Counting the bound states of the well e^(−r) − e^(−5r)

In the continuum in three dimensions, H = −∇² + V(r) (ħ = 1, mass ½), with V(r) = −120(e^(−r) − e^(−5r)). For E = 0, −10 and −30, limit the number N(ℓ) of levels below E with angular momentum ℓ, and the total Σ(2ℓ + 1)N(ℓ).

Limits and their constants are rounded outwards to the digits shown (lower ones down, upper ones up), before being turned into whole counts. The tables' limits and the percentages come from the printed numbers.

In t = ln r, N(ℓ) counts the levels of −d²/dt² − q below −λ², where λ = ℓ + ½ and q = r²(E − V). At E = 0, q = 120r²(1 − e^(−4r))e^(−r), which peaks at r ≈ 2.0. As q ≤ 64.94 ≤ 8.5², only ℓ ≤ 7 can count (Hardy). Each nodal interval needs its own share of ∫q₊^p dt, where q₊ = max(q, 0) (Bargmann for p = 1, otherwise Glaser–Martin–Grosse–Thirring):
∫q₊ dt = 576/5 = 115.2, times 1/2, gives N ≤ 57.60/λ
∫q₊² dt = 395648/75 ≈ 5275.3, times 3/16, gives N ≤ 989.2/λ³
∫q₊⁴ dt ≈ 1.5711×10⁷, times 945/8192, gives N ≤ 1813000/λ⁷
Solvable wells in t, with y ∝ r^b, give both limits. Pöschl and Teller's c + Ay/(1 + y)² has ⌈(√(A + b²/4) − 2√(λ² − c))/b − ½⌉ levels. A negative count means none. Interval arithmetic proves:
(a) Aimed at ℓ = 5, y = (r/1.9)^(5/4) allows q ≥ −86.93 + 600y/(1 + y)², so N ≥ ⌈19.102 − 8√(λ² + 86.93)/5⌉.
(b) Aimed at ℓ = 0, y = (r/1.6)² allows q ≥ −6.47 + 244y/(1 + y)², so N ≥ ⌈7.326 − √(λ² + 6.47)⌉.
(c) Aimed at ℓ = 5, y = (r/1.9)^(5/2) allows q ≤ 12.09 + 228y/(1 + y)², so N ≤ ⌈5.561 − 4√(λ² − 12.09)/5⌉ for λ² > 12.09.
(d) Aimed at ℓ = 0, y = (r/1.9)² allows q ≤ 272y/(1 + y)², so N ≤ ⌈7.762 − λ⌉.
The table has the three integral limits that depend on λ, which are to be rounded down, and the lettered ones, which are to be rounded up. Then come the range that all the limits prove, and the true N from a validated node count.
ℓ | p=1 | p=2 | p=4 | (a) | (b) | (c) | (d) | proved | N
0 | 115.2 | 7920 | 233000000 | 4.16 | 4.73 | none | 7.27 | 5–8 | 6
1 | 38.4 | 294 | 107000 | 3.99 | 4.37 | none | 6.27 | 5–7 | 6
2 | 23.1 | 63.4 | 2980 | 3.65 | 3.75 | none | 5.27 | 4–6 | 5
3 | 16.5 | 23.1 | 282 | 3.16 | 2.99 | 5.25 | 4.27 | 4–5 | 4
4 | 12.8 | 10.9 | 48.6 | 2.53 | 2.15 | 3.28 | 3.27 | 3–4 | 3
5 | 10.5 | 5.95 | 11.91 | 1.78 | 1.26 | 2.16 | 2.27 | 2–3 | 2
6 | 8.87 | 3.61 | 3.70 | 0.91 | 0.34 | 1.17 | 1.27 | 1–2 | 2
7 | 7.68 | 2.35 | 1.36 | −0.05 | −0.60 | 0.25 | 0.27 | 0–1 | 1
The total, 167, is bracketed by 5 + 15 + 20 + 28 + 27 + 22 + 13 = 130 and 8 + 21 + 30 + 35 + 36 + 33 + 26 + 15 = 204. For ℓ ≤ 7, Bargmann alone allows 883, and all the integrals 655. Numerically, as λ rises from ½, N drops at λ ≈ 1.770, 3.107, 4.319, 5.451, 6.528 and 7.564. These have Σλ ≈ 28.739 and Σλ³ ≈ 989.03, which are 50% and 99.98% of their Lieb–Thirring limits, 57.60 and 989.2.

At E = −10, q = 10r²(−1 + 12e^(−r) − 12e^(−5r)), which peaks at r ≈ 1.4 and vanishes at 0.0223 and 2.48. As q ≤ 38.23 ≤ 6.5², only ℓ ≤ 5 can count. The integrals are about 49.478, 1352.9 and 1411200, so N ≤ 24.74/λ, 253.7/λ³ and 162800/λ⁷.
Morse's c + A(2y − y²) has ⌈(√A − √(λ² − c))/|b| − ½⌉ levels.
(a) Aimed at ℓ = 4, y = (r/1.4)^(5/4) allows q ≥ −9.14 + 47(2y − y²), so N ≥ ⌈4.984 − 4√(λ² + 9.14)/5⌉.
(b) Aimed at ℓ = 0, y = (r/1.5)^(3/2) allows q ≥ −1.81 + 37(2y − y²), so N ≥ ⌈3.555 − 2√(λ² + 1.81)/3⌉.
(c) Aimed at ℓ = 4, y = (r/1.3)³ allows q ≤ 8.15 + 124y/(1 + y)², so N ≤ ⌈3.246 − 2√(λ² − 8.15)/3⌉ for λ² > 8.15.
(d) Aimed at ℓ = 0, y = (r/1.2)^(5/2) allows q ≤ 168y/(1 + y)², so N ≤ ⌈4.709 − 4λ/5⌉.
ℓ | p=1 | p=2 | p=4 | (a) | (b) | (c) | (d) | proved | N
0 | 49.5 | 2030 | 20900000 | 2.53 | 2.59 | none | 4.31 | 3–5 | 3
1 | 16.5 | 75.2 | 9530 | 2.28 | 2.21 | none | 3.51 | 3–4 | 3
2 | 9.90 | 16.3 | 267 | 1.84 | 1.66 | none | 2.71 | 2–3 | 2
3 | 7.07 | 5.92 | 25.4 | 1.28 | 1.05 | 1.90 | 1.91 | 2 | 2
4 | 5.50 | 2.79 | 4.36 | 0.64 | 0.42 | 0.93 | 1.11 | 1 | 1
5 | 4.50 | 1.53 | 1.07 | −0.04 | −0.22 | 0.12 | 0.31 | 0–1 | 1
The total, 56, is bracketed by 3 + 9 + 10 + 14 + 9 = 45 and 5 + 12 + 15 + 14 + 9 + 11 = 66.

At E = −30, q = 30r²(−1 + 4e^(−r) − 4e^(−5r)), which peaks at r ≈ 0.87 and vanishes at 0.0789 and 1.38. As q ≤ 14.18 ≤ 4.5², only ℓ ≤ 3 can count. The integrals are about 14.849, 150.03 and 21417, so N ≤ 7.425/λ, 28.14/λ³ and 2471/λ⁷.
(a) Aimed at ℓ = 2, y = (r/0.87)^(5/4) allows q ≥ −9.08 + 23(2y − y²), so N ≥ ⌈3.336 − 4√(λ² + 9.08)/5⌉.
(b) Aimed at ℓ = 0, y = (r/0.91)² allows q ≥ −0.39 + 14(2y − y²), so N ≥ ⌈1.370 − √(λ² + 0.39)/2⌉.
(c) Aimed at ℓ = 2, y = (r/0.82)⁴ allows q ≤ 3.21 + 48y/(1 + y)², so N ≤ ⌈1.303 − √(λ² − 3.21)/2⌉ for λ² > 3.21.
(d) Aimed at ℓ = 0, y = (r/0.79)³ allows q ≤ 0.07 + 60y/(1 + y)², so N ≤ ⌈2.130 − 2√(λ² − 0.07)/3⌉.
ℓ | p=1 | p=2 | p=4 | (a) | (b) | (c) | (d) | proved | N
0 | 14.9 | 226 | 317000 | 0.89 | 0.97 | none | 1.85 | 1–2 | 2
1 | 4.95 | 8.34 | 145 | 0.64 | 0.55 | none | 1.15 | 1–2 | 1
2 | 2.97 | 1.81 | 4.05 | 0.20 | 0.08 | 0.44 | 0.48 | 1 | 1
3 | 2.13 | 0.66 | 0.39 | −0.36 | −0.41 | −0.20 | −0.19 | 0 | 0
The total, 10, is bracketed by 1 + 3 + 5 = 9 and 2 + 6 + 5 = 13.